Gap of an XYZ ferromagnet at its factorizing field on the square lattice with diagonals

Spins ½ sit on the square lattice with diagonals (each site has 4 axial bonds and 4 diagonal bonds). H sums a term h over the bonds: P + Q on axial bonds and (1/2)P + (1/2)Q on diagonal bonds, where P projects on |↑↑⟩ − 2|↓↓⟩ and Q on the singlet. Bound the least nonzero level Δ in the limit of large tori.

All bounds are rounded outwards (lower ones down, upper ones up). The percentage width comes from the printed bounds.

In Pauli matrices, h = 1/2 − (9/20)XX′ − (1/20)YY′ − (3/20)(Z + Z′) on axial bonds and h = 1/4 − (9/40)XX′ − (1/40)YY′ − (3/40)(Z + Z′) on diagonal bonds. The two uniform products of |↑⟩ ± (√2/2)|↓⟩ have zero energy, and overlap by 1/3 per site. This H also governs the second moments of a random circuit of Haar gates on sites of dimension 3.

Upper bounds. Call one ground state's spin 0 and the orthogonal spin 1. Then h on axial bonds gives 01 the energy 9/10 and 11 the energy 1/5, with amplitude −1/10 for 01 ↔ 10 and −√2/5 for 01 ↔ 11; h on diagonal bonds gives 01 the energy 9/20 and 11 the energy 1/10, with amplitude −1/20 for 01 ↔ 10 and −√2/10 for 01 ↔ 11. Waves of a few flips become orthogonal to both ground states on large tori. One flip spread evenly over all sites costs 4 × 4/5 + 4 × 2/5 = 24/5. The normalized uniform waves of one flip, two on axial bonds and two on diagonal bonds have the matrix [[24/5,−4/5,−2/5], [−4/5,9,−2/5], [−2/5,−2/5,10]], whose lowest level gives Δ ≤ 4.62. Bloch waves of all configurations within 1, 2 moves of one flip (5, 33 per cell, 0.05 s) give 4.62, 4.60, and 94.7% of the best one's weight is on single flips. Allowing up to 4 moves gains nothing in the first 3 digits.

Lower bounds come from H² ≥ γH. In H², products of disjoint bonds are ≥ 0, and adjacent ones obey {h,h′} ≥ −c(h + h′), with c set by the worse parity sector of three spins:
axial then axial, on ↑↑↑, ↓↓↑, ↓↑↓, ↑↓↓: h + h′ = [[4,−4,0,−4], [−4,13,−5,0], [0,−5,10,−5], [−4,0,−5,13]]/10, {h,h′} = [[8,−28,40,−28], [−28,80,−65,41], [40,−65,50,−65], [−28,41,−65,80]]/100, c = 3/10
axial then diagonal, on ↑↑↑, ↓↓↑, ↓↑↓, ↑↓↓: h + h′ = [[6,−8,0,−4], [−8,21,−5,0], [0,−5,15,−10], [−4,0,−10,18]]/20, {h,h′} = [[8,−28,40,−28], [−28,80,−65,41], [40,−65,50,−65], [−28,41,−65,80]]/200, c = 3√2/20 ≤ 0.213
diagonal then diagonal, on ↑↑↑, ↓↓↑, ↓↑↓, ↑↓↓: h + h′ = [[4,−4,0,−4], [−4,13,−5,0], [0,−5,10,−5], [−4,0,−5,13]]/20, {h,h′} = [[8,−28,40,−28], [−28,80,−65,41], [40,−65,50,−65], [−28,41,−65,80]]/400, c = 3/20
Also h² = h on axial bonds and h² = (1/2)h on diagonal bonds. So the weakest bonds, the axial ones, are left with γ = 1 − 6 × 0.3 − 8 × 0.213 ≈ −2.5, which proves nothing.

Knabe's argument squares the star of bonds at each site, which counts each adjacent pair once and each h² twice. The star of 8 has gap ≥ 0.442. Then the weakest bonds, the axial ones, are left with γ = 0.442 + 0.442 − 1 ≈ −0.12, which proves nothing.
The triangles of bonds have gap 11/10. Square each instead, correct the count of h², and pay c for the adjacent pairs left over. Then the axial bonds, which tie with the others, are left with γ = 4 × 1.1 − 3 − 2 × 0.3 − 4 × 0.213 ≈ −0.052, which proves nothing.

A semidefinite program instead splits H² − γH, sharing out its nearby products and each P and Q among clusters so that every cluster's operator is ≥ 0:
clusters added | shapes so far | unknown weights | Δ ≥ | seconds
three connected sites | 5 | 14 | 0.0628 | 0.04
a site with its neighbours and all their mutual bonds | 6 | 53 | 4.21 | 7
loops of 3 and 4 sites | 7 | 57 | 4.21 | 7
all connected sets of 4 | 28 | 240 | 4.21 | 7
all connected sets of 5 | 122 | 1767 | 4.46 | 18
two loops with a common bond, up to 7 sites | 123 | 1781 | 4.47 | 20
Without the products of disjoint bonds, the last row would give 1.65.

So 4.47 ≤ Δ ≤ 4.60, a width of 2.8% of the upper bound.